First hole band in a continuum model of WSe₂/MoSe₂ at 4.5°

Take a moiré period of 4.2 nm and a mass of 0.43 mₑ, rounded so that a wave p = (h, j), in reciprocal vectors 60° apart, costs 264|p|² = 264(h² + hj + j²) meV. Summing over g = (1, 0), (−1, 1), (0, −1), and with illustrative couplings, one valley's holes see −22 Σ cos(g·r + 95°). K is (1/3, 1/3). With bands E₁(k) ≤ E₂(k) ≤ …, bound the first one's width W and the gap Δ = min E₂ − max E₁.

Bounds not marked as approximate are rounded outwards (lower ones down, upper ones up), scaled squared distances up and margins down. Percentages and bounds on W and Δ come from the printed numbers.

The potential is at least −59.9, so H ≥ 264|p|² − 59.9. Using that on the waves beyond a cutoff, in the Schur complement, gives a lower matrix to set against Ritz's. At Γ and ±K, combine each wave with its turns by 120°, which takes (1, 0) to (−1, 1), and by 240°, weighted by 1, ωᵐ and ω²ᵐ, with ω = exp(2πi/3). H conserves this rotation index m, and the waves with |p|² ≤ 1/3 give these small matrices:

k | m | diagonal entry | lowest level ≤ | with more waves
Γ | 0 | 0 | 0 | [−2.9, −2.8]
Γ | 1 | – | – | [252.3, 252.4]
Γ | 2 | – | – | [252.3, 252.4]
K | 0 | 88 − 22 cos 95° ≈ 89.92 | 90.0 | [89.4, 89.5]
K | 1 | 88 − 22 cos 215° ≈ 106.02 | 106.1 | [104.2, 104.3]
K | 2 | 88 − 22 cos 335° ≈ 68.06 | 68.1 | [66.1, 66.2]

Time reversal gives −K the levels of K, with m = 1 and 2 exchanged. In the whole zone |k| ≤ 1/√3, and one lower matrix serves for all levels below 245 if the omitted waves lie higher:

waves | omitted waves at least | upper − lower for E₁ and E₂ at the corners
13 | 264(√4 − 1/√3)² − 59.9 ≈ 474 | up to about 0.58
19 | 264(√7 − 1/√3)² − 59.9 ≈ 1070 | up to about 0.0010

The symmetry k → −k, the rotations and a mirror with complex conjugation leave 1/12 of the zone, a triangle with corners Γ = (0, 0), M = (1/2, 0) and K = (1/3, 1/3). Cut it into cells, and let μ ≤ E₁ be the lower matrix's least eigenvalue. For any point c, μ − 264|k − c|² is concave in k, so its least value at the corners bounds the whole cell. With rounded entries, four triangles give E₁ ≥ −3.3:

corners | μ there | c | 264 × squared distance to c | least difference
Γ, (1/4, 0), (1/12, 1/12) | −2.9, 13.2, 2.5 | Γ | 0, 16.5, 5.5 | −3.3
(1/12, 1/12), (1/4, 0), (1/6, 1/6) | 2.5, 13.2, 18.5 | (1/12, 1/12) | 0, 5.5, 5.5 | 2.5
(1/6, 1/6), M, K | 18.5, 51.8, 66.1 | (1/6, 1/6) | 0, 22.0, 22.0 | 18.5
(1/4, 0), M, (1/6, 1/6) | 13.2, 51.8, 18.5 | (1/4, 0) | 0, 16.5, 5.5 | 13.0

From above, freeze each cell's lowest state at its centre. Its energy is convex in k, so the corners prove E₁ ≤ 77.5:

corners | frozen state's energy there
Γ, M, (1/6, 1/6) | −2.0, 61.7, 18.7
(1/6, 1/6), (1/3, 1/12), (1/4, 1/4) | 18.9, 34.3, 44.7
(1/4, 1/4), (1/3, 1/12), K | 44.7, 35.5, 77.5
(1/3, 1/12), M, K | 38.2, 55.4, 75.5

E₂ is bounded from below like E₁, after adding to the lower matrix a large multiple of the projector on the centre's lowest state, which has rank one. Conversely, E₁ ≤ −2.8060 at Γ, E₁ ≥ 66.1824 at K and E₂ ≤ 74.9013 at M, so Δ ≤ 8.7189 and W ≥ 68.9884. The slack is the distance to that, as a share of it. Now bisect the worst cell repeatedly, each half keeping its parent's bound if that is better. Here the corner values and distances aren't rounded.

triangles, at most | min E₁ ≥ | max E₁ ≤ | min E₂ ≥ | W ≤ | slack | time
4 | −2.9 | 77.5 | 67.1 | 80.4 | 17% | 63 ms
16 | −2.81 | 66.81 | 74.23 | 69.62 | 0.92% | 0.2 s
64 | −2.8092 | 66.1833 | 74.9007 | 68.9925 | 0.0059% | 0.8 s

So 68.9884 ≤ W ≤ 68.9925 and 8.7174 ≤ Δ ≤ 8.7189 meV. The band is isolated, with Δ/W ≥ 0.12, and has m = 0, 2 and 1 at Γ, K and −K.

As the amplitude varies from its 22 meV, these are the lowest state's m and the least margin by which it lies below the next:

amplitude | Γ | K | −K
2 | 0, by 262 | 2, by 1.9 | 1, by 1.9
6 | 0, by 258 | 2, by 6.0 | 1, by 6.0
20 | 0, by 247 | 2, by 21 | 1, by 21
60 | 0, by 235 | 2, by 68 | 1, by 68